Density-matrix conditions for a seven-site cluster with 10 bonds in the attractive Hubbard model

The seven sites have one orbital each, and the 10 bonds are 1–2–3–4–5–6, 1–5, 1–6, 1–7, 3–7 and 4–6. The Hamiltonian is H = −Σ tᵢⱼhᵢⱼ + U Σ nᵢ↑nᵢ↓, where hᵢⱼ = Σσ (c†ᵢσ cⱼσ + h.c.) hops along a bond. The hopping tᵢⱼ is 1.5 on 5–6, and 1 on the other bonds, with U = −6.

We bound E₀, the lowest energy of this finite lattice model with seven electrons and any spin, by minimizing ⟨H⟩ under conditions that every two-electron density matrix obeys. The dual solutions are verified in interval arithmetic.

Bounds are rounded outwards (lower ones down, upper ones up, after a tiny safety margin that can shift even round values). Gaps, gains and their percentages come from the printed numbers.

The one-electron levels are −3.197, −1.470, −0.654, 0, 1.500, 1.645 and 2.176, so seven free electrons leave an open shell, with one in the orbital at 0. The best determinant found gives E₀ ≤ −22.825 and a Lanczos vector of spin 1/2 over 1225 determinants gives E₀ ≤ −23.798, a correlation energy of 0.973.

Averaged over spin rotations and the four permutations of the sites that preserve H, the one- and two-electron density matrices have 287 distinct entries, which fix ⟨H⟩ and are tied by ⟨Σnᵢ⟩ = 7 and ⟨c†c(Σnᵢ − 7)⟩ = 0. Condition D asks for ⟨A†A⟩ ≥ 0 for every combination A of products cc, which gives blocks of 28 singlet and 21 triplet pairs. Alone, it lets all 21 electron pairs take the ground state of two electrons with the one-body terms divided by 6. That energy is at least −6.0751 for a singlet and −0.7779 for a triplet, so E₀ ≥ 21×(−6.0751) = −127.5771. This puts 3.17 electrons in one orbital.

Q does the same for c†c†, and G for c†c less a constant, with 49 charge and 49 spin operators. T1 and T2 ask for ⟨A†A + AA†⟩ ≥ 0 with A made of ccc or of c†cc, in which three-electron terms cancel; T2 has 343 spin-½ and 147 spin-3/2 operators. Symmetry splits the blocks further.

conditions | largest block | seconds | E₀ ≥ | gap/correlation energy
DQ | 17 | 0.05 | −126.001 | 10504%
DG | 27 | 0.1 | −25.865 | 212%
DQG | 27 | 0.1 | −25.768 | 202%
DQG + T1 | 50 | 0.2 | −25.537 | 179%
DQG + T2 terms within a bond | 38 | 0.1 | −25.752 | 201%
DQG + T2 terms on any two sites | 71 | 0.2 | −25.535 | 179%
DQG + T1 + T2 | 155 | 1.6 | −25.374 | 162%
DQG at Sᶻ = ½, without the spin average | 53 | 0.6 | −24.364 | 58%

The optima found violate the missing conditions by these lowest eigenvalues, for A with a unit vector of coefficients over distinct products of spin orbitals.

optimum | Q (singlet, triplet) | G (charge, spin) | T1 (spin ½, 3/2) | T2 (spin ½, 3/2)
D | −1.7, −1.7 | −6.5, −7.9 | −2.1, −2.1 | −7.9, −7.9
DQ | imposed | ≈ 0, −2.5 | −0.50, −0.50 | −2.5, −2.5
DG | −0.11, −0.0066 | imposed | −0.15, −0.096 | −0.15, −0.075
DQG | imposed | imposed | −0.080, −0.076 | −0.085, −0.055
DQG + T1 | imposed | imposed | imposed | −0.029, −0.021

A most violated T2 operator at the DQG optimum has 0.4%, 38.5% and 61.1% of its weight on one, two and three sites. Of the 0.394 that T1 and T2 gain together, T1 alone brings 59% and T2 within bonds 4%. Taking one block out of DQG lowers its unrounded bound by 100.232 for G's spin block, 0.097 for Q's singlets, 0.074 for G's charge block and 0.055 for D's singlets, and by under 0.001 for D's triplets or Q's triplets. Some of the uncertified optimal moments compare with the symmetry-averaged trial state's as follows.

moment | DQ | DQG | all five | trial state
⟨n₁⟩ | 1.000 | 1.008 | 0.930 | 0.615
⟨n₂⟩ | 1.000 | 1.172 | 1.266 | 1.661
⟨n₃⟩ | 1.000 | 1.149 | 1.085 | 0.828
⟨n₄⟩ | 1.000 | 1.014 | 0.929 | 0.813
⟨n₅⟩ | 1.000 | 0.742 | 0.762 | 0.711
⟨n₁↑n₁↓⟩ | 3.000 | 0.425 | 0.381 | 0.155
⟨n₂↑n₂↓⟩ | 3.000 | 0.537 | 0.588 | 0.756
⟨n₃↑n₃↓⟩ | 3.000 | 0.502 | 0.473 | 0.269
⟨n₄↑n₄↓⟩ | 3.000 | 0.435 | 0.391 | 0.246
⟨n₅↑n₅↓⟩ | 3.000 | 0.276 | 0.283 | 0.220
⟨h₁₂⟩ | 0.000 | 0.678 | 0.634 | 0.621
⟨h₁₅⟩ | 0.000 | 0.640 | 0.614 | 0.656
⟨h₂₃⟩ | 0.000 | 0.680 | 0.637 | 0.766
⟨h₃₄⟩ | 0.000 | 0.819 | 0.720 | 0.652
⟨h₄₅⟩ | 0.000 | 0.676 | 0.661 | 0.770
⟨S₁·S₂⟩ | 0.000 | −0.027 | −0.028 | −0.021
⟨S₁·S₅⟩ | 0.000 | −0.026 | −0.028 | −0.023
⟨S₂·S₃⟩ | 0.000 | −0.027 | −0.029 | −0.030
⟨S₃·S₄⟩ | 0.000 | −0.034 | −0.034 | −0.013
natural occupation 3 | 1.000 | 1.517 | 1.349 | 1.779
natural occupation 4 | 1.000 | 1.206 | 1.335 | 1.037
natural occupation 5 | 1.000 | 0.322 | 0.361 | 0.208

As the electron number N varies, the first three rungs give these lower bounds.

N | best determinant | trial spin | E₀ ≤ | DQ | DG | DQG | last gap/correlation energy
3 | −10.002 | 1/2 | −10.912 | −20.056 | −12.193 | −12.193 | 141%
4 | −14.799 | 0 | −15.938 | −37.634 | −16.064 | −16.051 | 9.9%
5 | −16.810 | 1/2 | −17.718 | −61.377 | −19.485 | −19.452 | 191%
6 | −21.043 | 0 | −22.359 | −91.042 | −22.771 | −22.722 | 28%
7 | −22.825 | 1/2 | −23.798 | −126.001 | −25.865 | −25.768 | 202%
8 | −27.015 | 0 | −28.310 | −97.131 | −28.835 | −28.632 | 25%
9 | −28.229 | 1/2 | −29.259 | −73.303 | −31.464 | −30.974 | 167%